Borromean windows of ABCD and its parts, in hollow wells

Particles move in the three-dimensional continuum at zero total momentum, with H = Σkᵢpᵢ² + gΣxᵢⱼ v(rᵢⱼ), p = −i∇ and v(r) = −r² exp(−r). Here k = ħ²/2m is 1/2 for A, 1/10 for B, 1 for C and 1/4 for D, and x is 1 for AB, 2.5 for AC, 0.87 for AD, 0 for BC, 0.29 for BD and 0 for CD. For ABC, ABD, ACD and ABCD, numbered as written, bound the critical g above which H has negative spectrum. Which can be bound while none of their parts is?

Bounds are rounded outwards (lower ones down, upper ones up), which can only narrow a proved window. The table's ratios come from the printed bounds, and are also rounded outwards.

Counting nodes at zero energy shows that p² + gv first binds at g₀ ∈ [0.21685, 0.21686]. So a pair binds at g₀(kᵢ + kⱼ)/x, which is in [0.1301, 0.1302] for AB, [0.1301, 0.1302] for AC, [0.1869, 0.1870] for AD and [0.2617, 0.2618] for BD.
If the kinetic energy T is at least Σaᵢⱼpᵢⱼ², with each pᵢⱼ conjugate to rᵢⱼ, then H ≥ 0 for g ≤ g₀ min(a/x). The naive shares (kᵢ + kⱼ)/(number of bodies − 1) drop each pair's overall motion, and Hall and Post's (kᵢ + kⱼ)(mᵢ + mⱼ)/Σm do not. Better still, take a simplex with squared edges Dᵢⱼ, put (Dⱼₗ − Dᵢₗ)/2Dᵢⱼ of each spectator's pₗ into pᵢⱼ, match T whenever pᵢ = −pⱼ and the rest vanish, and tune D until a is nearly proportional to x. Shares and their equations are exact rationals, used unrounded, and decimals of a/x are rounded down. In the other direction, a trial state has negative energy above g = ⟨T⟩/⟨−Σxv⟩.

ABC. For AB and AC, the naive a/x = (3/10, 3/10) gives 0.0650, and Hall and Post's (0.5538, 0.1384) gives only 0.0300. Edges D₁₂ = 41, D₁₃ = 102 and D₂₃ = 106 give p₁₂ = (p₁ − p₂)/2 + (2/41)p₃, p₁₃ = (p₁ − p₃)/2 + (65/204)p₂ and p₂₃ = (p₂ − p₃)/2 + (61/212)p₁. Matching needs
a₁₂ + 0.0329 a₁₃ + 0.0451 a₂₃ ≈ 0.6
0.2036 a₁₂ + a₁₃ + 0.6205 a₂₃ ≈ 1.5
0.3012 a₁₂ + 0.6702 a₁₃ + a₂₃ ≈ 1.1
so T ≈ 0.5542 p₁₂² + 1.383 p₁₃² + 0.005963 p₂₃². Now a/x ≥ (0.5542, 0.5533), and nothing binds up to 0.1199. A Gaussian with ⟨r²⟩ ≈ (46.4, 62.4, 79.8) has ⟨T⟩ ≤ 0.07754 and ⟨Σxv⟩ ≤ −0.4380, so its energy is negative from g = 0.1771.

ABD. For AB, AD and BD, the naive a/x = (3/10, 0.4310, 0.6034) gives 0.0650, and Hall and Post's (9/20, 0.3232, 1.056) gives 0.0700. Edges D₁₂ = 47, D₁₃ = 74 and D₂₃ = 58 give p₁₂ = (p₁ − p₂)/2 − (8/47)p₃, p₁₃ = (p₁ − p₃)/2 + (11/148)p₂ and p₂₃ = (p₂ − p₃)/2 + (27/116)p₁. Matching needs
a₁₂ + 0.1812 a₁₃ + 0.0714 a₂₃ ≈ 0.6
0.4492 a₁₂ + a₁₃ + 0.5369 a₂₃ ≈ 0.75
0.1088 a₁₂ + 0.3298 a₁₃ + a₂₃ ≈ 0.35
so T ≈ 0.5094 p₁₂² + 0.4411 p₁₃² + 0.1491 p₂₃². Now a/x ≥ (0.5094, 0.5070, 0.5141), and nothing binds up to 0.1099. A Gaussian with ⟨r²⟩ ≈ (49.3, 70.6, 55.9) has ⟨T⟩ ≤ 0.04338 and ⟨Σxv⟩ ≤ −0.2686, so its energy is negative from g = 0.1616.

ACD. For AC and AD, the naive a/x = (3/10, 0.4310) gives 0.0650, and Hall and Post's (9/35, 0.7389) gives only 0.0557. Better, D's motion relative to AC has the kinetic coefficient 7/12, which its own pairs can share, and that holds them unbound up to g₀ × (7/12)/0.87 ≥ 0.1453. So AC's bound, 0.1301, applies to ACD too.

ABCD. For AB, AC, AD and BD, the naive a/x = (1/5, 1/5, 0.2873, 0.4022) gives 0.0433, and Hall and Post's (0.4235, 0.1058, 0.3042, 0.9939) gives only 0.0229. Edges D₁₂ = 82, D₁₃ = 482, D₁₄ = 131, D₂₃ = 465, D₂₄ = 104 and D₃₄ = 512 give p₁₂ = (p₁ − p₂)/2 − (17/164)p₃ − (27/164)p₄, p₁₃ = (p₁ − p₃)/2 + (383/964)p₂ + (381/964)p₄, p₁₄ = (p₁ − p₄)/2 + (11/131)p₂ + (15/131)p₃, p₂₃ = (p₂ − p₃)/2 + (40/93)p₁ + (68/155)p₄, p₂₄ = (p₂ − p₄)/2 + (49/208)p₁ + (47/208)p₃ and p₃₄ = (p₃ − p₄)/2 − (351/1024)p₁ − (361/1024)p₂. Matching needs
a₁₂ + 0.0105 a₁₃ + 0.1731 a₁₄ + 0.0049 a₂₃ + 0.0699 a₂₄ + (9.5×10⁻⁵) a₃₄ ≈ 0.6
0.3644 a₁₂ + a₁₃ + 0.1486 a₁₄ + 0.8651 a₂₃ + (9.2×10⁻⁵) a₂₄ + 0.7103 a₃₄ ≈ 1.5
0.4417 a₁₂ + 0.0110 a₁₃ + a₁₄ + (7.4×10⁻⁵) a₂₃ + 0.5411 a₂₄ + 0.0247 a₃₄ ≈ 0.75
0.1571 a₁₂ + 0.8052 a₁₃ + 0.00093 a₁₄ + a₂₃ + 0.0751 a₂₄ + 0.7268 a₃₄ ≈ 1.1
0.1125 a₁₂ + (4.3×10⁻⁶) a₁₃ + 0.3410 a₁₄ + 0.0038 a₂₃ + a₂₄ + 0.0217 a₃₄ ≈ 0.35
0.0037 a₁₂ + 0.8014 a₁₃ + 0.3776 a₁₄ + 0.8812 a₂₃ + 0.5270 a₂₄ + a₃₄ ≈ 1.25
so T ≈ 0.5012 p₁₂² + 1.246 p₁₃² + 0.4365 p₁₄² + 0.001580 p₂₃² + 0.1446 p₂₄² + 0.006992 p₃₄². Now a/x ≥ (0.5011, 0.4984, 0.5017, 0.4986), and nothing binds up to 0.1080. A Gaussian with ⟨r²⟩ ≈ (39.7, 77.8, 57.5, 86.9, 47.5, 105) has ⟨T⟩ ≤ 0.09037 and ⟨Σxv⟩ ≤ −0.5528, so its energy is negative from g = 0.1635.

Sums of correlated Gaussians (their number and time in brackets) give upper bounds. A cluster also has negative spectrum once any part of it does, which gives the better upper bound 0.1302 for ACD (from AC). The last column is the critical g relative to the g at which one of the cluster's pairs first binds, so it is at most 1.
cluster | critical g ≥ | ≤, small basis | ≤, large basis | ratio
ABC | 0.1199 | 0.1323 (8, 0.1 s) | 0.1291 (32, 0.5 s) | [0.920, 0.993]
ABD | 0.1099 | 0.1314 (8, 0.1 s) | 0.1296 (32, 0.8 s) | [0.844, 0.997]
ACD | 0.1301 | 0.1306 (8, 0.1 s) | 0.1303 (32, 0.5 s) | [0.999, 1.000]
ABCD | 0.1080 | 0.1308 (10, 0.2 s) | 0.1275 (48, 2.3 s) | [0.829, 0.981]
ABC is bound with no bound part for 0.1291 < g ≤ 0.1301. ABD is bound with no bound part for 0.1296 < g ≤ 0.1301. ACD has exactly the critical g of AC, and so no window. ABCD has negative spectrum before any pair does, but ABD is only excluded up to 0.1099, so which of them binds first is undecided.